A particle in a polyiamond of 33 triangles

·· ▼A ▲B ▼C ▲D ·· ·· ··
▼E ▲F ▼G ▲H ▼I ▲J ▼K ▲L
▲M ▼N ▲O ▼P ▲Q ▼R ▲S ▼T
▼U ▲V ▼W ▲X ▼Y ▲Z ▼a ··
▲b ▼c ▲d ▼e ▲f ▼g ·· ··

These equilateral triangles of side 1 are joined along their common edges. Bound the lowest eigenvalue λ₁ of the continuum −∇² with hard walls. Where is the particle?

Bounds are rounded outwards (lower ones down, upper ones up), and the tabulated levels μ are rounded down. Gaps come from the printed bounds.

The area is 33√3/4, so Faber–Krahn gives λ₁ ≥ 1.271. Along the three lattice directions, chord lengths ℓ are at most (5, 5, 4) in H and P; (5, 4, 4) in G, I, O, Q, W, Y and Z; (4, 4, 4) in F, J, N, R, S, X and a. Each chord costs at least π²/ℓ², |∇ψ|² is 2/3 of the three squared derivatives' sum, and no triangle, listed or not, has a smaller Σ1/ℓ² than the first, so λ₁ ≥ (2π²/3)(1/25 + 1/25 + 1/16) ≥ 0.9376.

Crouzeix–Raviart functions are linear on each triangle and match only at edge midpoints. Their lowest level μ obeys μu = 16u − 4s, where s sums u over the other edges of an edge's two triangles. By Collatz–Wielandt, the largest s/u for any positive u on the 41 inner edges bounds μ from below:

edge | u | s | s/u ≤
AB | 18 | 21 + 43 = 64 | 3.556
BC | 21 | 18 + 43 + 16 = 77 | 3.667
BG | 43 | 18 + 21 + 52 + 67 = 158 | 3.675
CD | 16 | 21 + 37 = 58 | 3.625
DI | 37 | 16 + 66 + 54 = 136 | 3.676
EF | 29 | 52 + 52 = 104 | 3.587
FG | 52 | 43 + 29 + 52 + 67 = 191 | 3.674
FN | 52 | 29 + 52 + 39 + 71 = 191 | 3.674
GH | 67 | 43 + 52 + 66 + 85 = 246 | 3.672
HI | 66 | 37 + 67 + 85 + 54 = 243 | 3.682
HP | 85 | 67 + 66 + 89 + 91 = 313 | 3.683
IJ | 54 | 37 + 66 + 35 + 60 = 198 | 3.667
JK | 35 | 54 + 60 + 13 = 127 | 3.629
JR | 60 | 54 + 35 + 78 + 53 = 220 | 3.667
KL | 13 | 35 + 11 = 46 | 3.539
LT | 11 | 13 + 26 = 39 | 3.546
MN | 39 | 52 + 20 + 71 = 143 | 3.667
MU | 20 | 39 + 33 = 72 | 3.600
NO | 71 | 52 + 39 + 89 + 81 = 261 | 3.677
OP | 89 | 85 + 71 + 81 + 91 = 328 | 3.686
OW | 81 | 71 + 89 + 62 + 75 = 297 | 3.667
PQ | 91 | 85 + 89 + 78 + 83 = 335 | 3.682
QR | 78 | 60 + 91 + 83 + 53 = 287 | 3.680
QY | 83 | 91 + 78 + 75 + 60 = 304 | 3.663
RS | 53 | 60 + 78 + 26 + 31 = 195 | 3.680
ST | 26 | 11 + 53 + 31 = 95 | 3.654
Sa | 31 | 53 + 26 + 33 = 112 | 3.613
UV | 33 | 20 + 62 + 37 = 119 | 3.607
VW | 62 | 81 + 33 + 37 + 75 = 226 | 3.646
Vc | 37 | 33 + 62 + 17 + 23 = 135 | 3.649
WX | 75 | 81 + 62 + 75 + 57 = 275 | 3.667
XY | 75 | 83 + 75 + 57 + 60 = 275 | 3.667
Xe | 57 | 75 + 75 + 30 + 28 = 208 | 3.650
YZ | 60 | 83 + 75 + 33 + 30 = 221 | 3.684
Za | 33 | 31 + 60 + 30 = 121 | 3.667
Zg | 30 | 60 + 33 + 16 = 109 | 3.634
bc | 17 | 37 + 23 = 60 | 3.530
cd | 23 | 37 + 17 + 30 = 84 | 3.653
de | 30 | 57 + 23 + 28 = 108 | 3.600
ef | 28 | 57 + 30 + 16 = 103 | 3.679
fg | 16 | 30 + 28 = 58 | 3.625

So μ ≥ 16 − 4×328/89 = 112/89, from OP. Liu's bound 1/λ₁ ≤ 1/μ + (0.1893h)² allows for what such functions miss on triangles of side h. With h = 1 it gives λ₁ ≥ 1.204. From above, take a continuous piecewise linear ψ with these values on the lattice with h = 1/2, where dots lie on the wall:

     ·   ·   ·   ·   ·
       ·   2   3   3   ·
 ·   ·   ·   6   8   6   ·   ·   ·
   ·   3   8  12  13  10   6   3   ·
     ·   8  14  17  16  12   7   3   ·
   ·   7  14  18  19  16  11   5   ·
 ·   4  11  16  19  18  13   7   ·
   ·   6  12  16  16  13   7   ·
     ·   6  10  12  11   6   ·
   ·   2   5   6   6   4   ·
 ·   ·   ·   ·   ·   ·   ·

With Σψ² = 5788 and Σψψ′ = 15781 over neighbouring pairs, λ₁ ≤ 32(17364 − 15781)/(17364 + 15781) ≤ 1.529. On finer meshes, the same two methods give:

h | edges | μ | lower | upper | gap/upper | time
1/2 | 181 | 1.408 | 1.390 | 1.520 | 8.6% | 10 ms
1/4 | 758 | 1.436 | 1.431 | 1.474 | 2.9% | 30 ms
1/8 | 3100 | 1.4464 | 1.445 | 1.460 | 1.0% | 70 ms
1/16 | 12536 | 1.4501 | 1.4498 | 1.4549 | 0.35% | 0.9 s (also bounding λ₂ to λ₅)

Given λ₂ ≥ 3.41 from the last mesh, Lehmann–Goerisch with 2293 quartic functions narrows this to 1.452318 ≤ λ₁ ≤ 1.452335.

From the largest down, the probabilities in the best trial state, and in brackets those of the Crouzeix–Raviart eigenvector at h = 1 (both uncertified), are P 11.1% (11.0%), Q 10.5% (9.8%), O 9.0% (8.9%), Y 8.2% (7.2%), W 7.5% (7.0%), X 7.2% (6.3%), H 6.9% (7.6%), R 6.1% (5.7%), N 3.7% (4.2%), I 3.5% (4.0%), J 3.3% (3.5%), G 3.1% (4.2%) and the other 21 together 19.9% (20.6%).